A spin-1 Coulomb problem with Rashba coupling

In effective atomic units, H = ½p² + ½(S_xp_y − S_yp_x) − 1/r, with spin-1 matrices S. Enclose E, the lowest level with J_z = L_z + S_z = 0, in the 2D continuum.

Bounds are rounded outwards (lower ones down, upper ones up), and each ε up to which W ≥ 0 is proved is rounded down. Gaps and percentages come from the printed numbers.

Without the attraction, H₀ has the lowest band ½p² − √((½p_y)² + (½p_x)²). Its minimum is at |p| = 0.5, where the energy is E₀ = −0.5²/2 = −0.125.

Absorbing the coupling into a matrix gauge field costs at most (0.25 + 0.25)/2, so the diamagnetic inequality gives E ≥ −2 − 0.25 = −2.25. Giving 0.395p² to the attraction puts its lowest level in this sector, n = 1/2, at −2/0.79. Then the band of H₀ − 0.395p² starts at −0.5²/0.42 = −25/42. Together, E ≥ −3.127. From above, the trial function e^(−λr) with n, m, spin = 1/2, 0, 0 has ⟨H⟩ = 0.5λ² − 2λ, and λ = 2 gives E ≤ −2.

To prove E ≥ ε, show that H − ε has no negative eigenvalue. For a share t of the kinetic energy, write H − ε = [t(p² + λ²)/2 − 1/r] + W. The bracket is diagonal in the Sturmians, which are Coulomb functions with the common exponent λ and ⟨1/r⟩ = 1. Its entries are tλn − 1, with n = radial nodes + |m| + ½, so only the first few are negative. If W ≥ 0, then W ≥ WP(PWP)⁻¹PW for any projector P (Aronszajn), and with P on a few Sturmians that leaves a finite matrix. For one function φ, with w = ⟨s, Wφ⟩ on each Sturmian s, the determinant changes sign, so that one negative eigenvalue is lifted, if ⟨φ, Wφ⟩ + Σw²/(tλn − 1) < 0. Sturmians left out of a table have w = 0.

Take t = 0.738, λ = 2.2 and ε = −2.269. Then the band of H₀ − 0.369p² starts at −0.5²/0.524 = −125/262. That is at least ε + tλ²/2 = −0.48304, so W ≥ 0. For the single Sturmian φ with n, m, spin = 1/2, 0, 0,
  Wφ = [0.2882/r − 0.151 + ½(S_xp_y − S_yp_x)]φ.
The table has each operator's element between s and φ at λ = 1. By scaling, w is their sum with the weights −0.151/2.2 ≈ −0.068636 and 0.5, plus 0.2882 for s = φ.
s (n, m, spin) | overlap | S_xp_y − S_yp_x | w | tλn − 1 | w²/(tλn − 1)
1/2, 0, 0 | 1/2 | 0 | 0.2539 | −0.1882 | −0.3425
3/2, 0, 0 | −1/2 | 0 | 0.03432 | 1.4354 | 8.2e-4
3/2, 1, −1 | 0 | 1/2 | 0.2500 | 1.4354 | 0.04354
3/2, −1, +1 | 0 | −1/2 | −0.2500 | 1.4354 | 0.04354
The last column and ⟨φ, Wφ⟩ = 0.2539 add up to −7.0e-4 < 0. That lifts the bracket's only negative entry, so E ≥ −2.269.

A mixture φ = Σ c·s does better, at t = 0.8, λ = 2 and ε = −2.25. Then the band of H₀ − 0.4p² starts at −0.5²/0.4 = −0.625. That covers ε + tλ²/2 = −0.65. With ⟨X⟩ for ⟨s, Xφ⟩ at λ = 2,
  w = ⟨s, Wφ⟩ = 0.4·n·c + 0.25⟨1⟩ + 0.5⟨S_xp_y − S_yp_x⟩.
s (n, m, spin) | c | ⟨1⟩ | ⟨S_xp_y − S_yp_x⟩ | w | tλn − 1 | w²/(tλn − 1)
1/2, 0, 0 | 8 | 2.000 | −1.000 | 1.600 | −0.2 | −12.80
3/2, 0, 0 | 0 | −2.000 | 0 | −0.5000 | 1.4 | 0.1786
3/2, 1, −1 | −1 | −0.7500 | 4.000 | 1.213 | 1.4 | 1.051
3/2, −1, +1 | 1 | 0.7500 | −4.000 | −1.213 | 1.4 | 1.051
5/2, 0, 0 | 0 | 0 | 1.000 | 0.5000 | 3 | 0.083
5/2, 1, −1 | 0 | 0.4330 | 0 | 0.1083 | 3 | 0.0039
5/2, −1, +1 | 0 | −0.4330 | 0 | −0.1083 | 3 | 0.0039
Here Σ cw = 10.37 and the last column sums to −10.43. Their total is negative, so E ≥ −2.25.

Now P takes all Sturmians with n ≤ N. The upper bound is Rayleigh–Ritz's in the same shells, with its own λ, and both are checked in interval arithmetic.
N | functions | λ | t | lower | upper | gap/binding | seconds, given λ
1/2 | 1 | 2.1 | 0.775 | −2.267 | −2.00 | 0.13 | 0.008
3/2 | 4 | 2.1 | 0.769 | −2.24050 | −2.2367 | 0.0018 | 0.009
5/2 | 7 | 2.1 | 0.769 | −2.239918 | −2.239818 | 4.7e-5 | 0.009
9/2 | 13 | 2.1 | 0.76 | −2.239906193 | −2.239906161 | 1.5e-8 | 0.007
The binding energy obeys 2.114906161 ≤ E₀ − E ≤ 2.114906193, and relative gaps use its lower end. The earlier lower bounds fall short of the best upper one by 0.48% (diamagnetic inequality), 42% (shared kinetic energy), 1.4% (one-function projection) and 0.48% (mixture).

Perturbation theory from −2 adds −0.25 (|m| = 1) at second order. Its total, −2.2500, is below the best lower bound by 0.48% of the binding energy.

At N = 5/2 and λ = 2.1, a small t leaves more Sturmians with tλn < 1, and a large t makes W ≥ 0 fail sooner:
t | 1/(tλ) | W ≥ 0 is proved up to ε = | lower
0.08 | 5.95 | −0.313 | none found
0.2 | 2.38 | −0.598 | −2.2410
0.4 | 1.19 | −1.091 | −2.24009
0.769 | 0.619 | −2.237 | −2.239918
0.88 | 0.541 | −2.983 | −2.983

The best Ritz function's moments (uncertified), with the first trial's in brackets, are ⟨1/r⟩ ≈ 4.02 (4.00), ⟨r⟩ ≈ 0.496 (0.500) and ⟨S_xp_y − S_yp_x⟩ ≈ −0.925 (0). The weights of abs(m) = 0 and 1 are 0.9247 and 0.0753.

Varying a factor on the coupling:
factor | E₀ | binding at least | at most
0.3 | −0.01125 | 2.0111 | 2.0112
0.7 | −0.06125 | 2.0586 | 2.0587
1 | −0.125 | 2.1149 | 2.1150
1.4 | −0.245 | 2.2105 | 2.2106

The sector's lowest level of H + g(S_xp_y − S_yp_x) is concave in g, and its slope is the mean ⟨S_xp_y − S_yp_x⟩. So the chords between lower bounds at ±g and E ≤ −2.239906161 enclose that mean.
g | lower at g | lower at −g | mean ≥ | ≤
0.1 | −2.340225639 | −2.155653041 | −1.01 | −0.84
0.01 | −2.249233088 | −2.230739914 | −0.933 | −0.916
0.002 | −2.241758758 | −2.238060052 | −0.9263 | −0.9230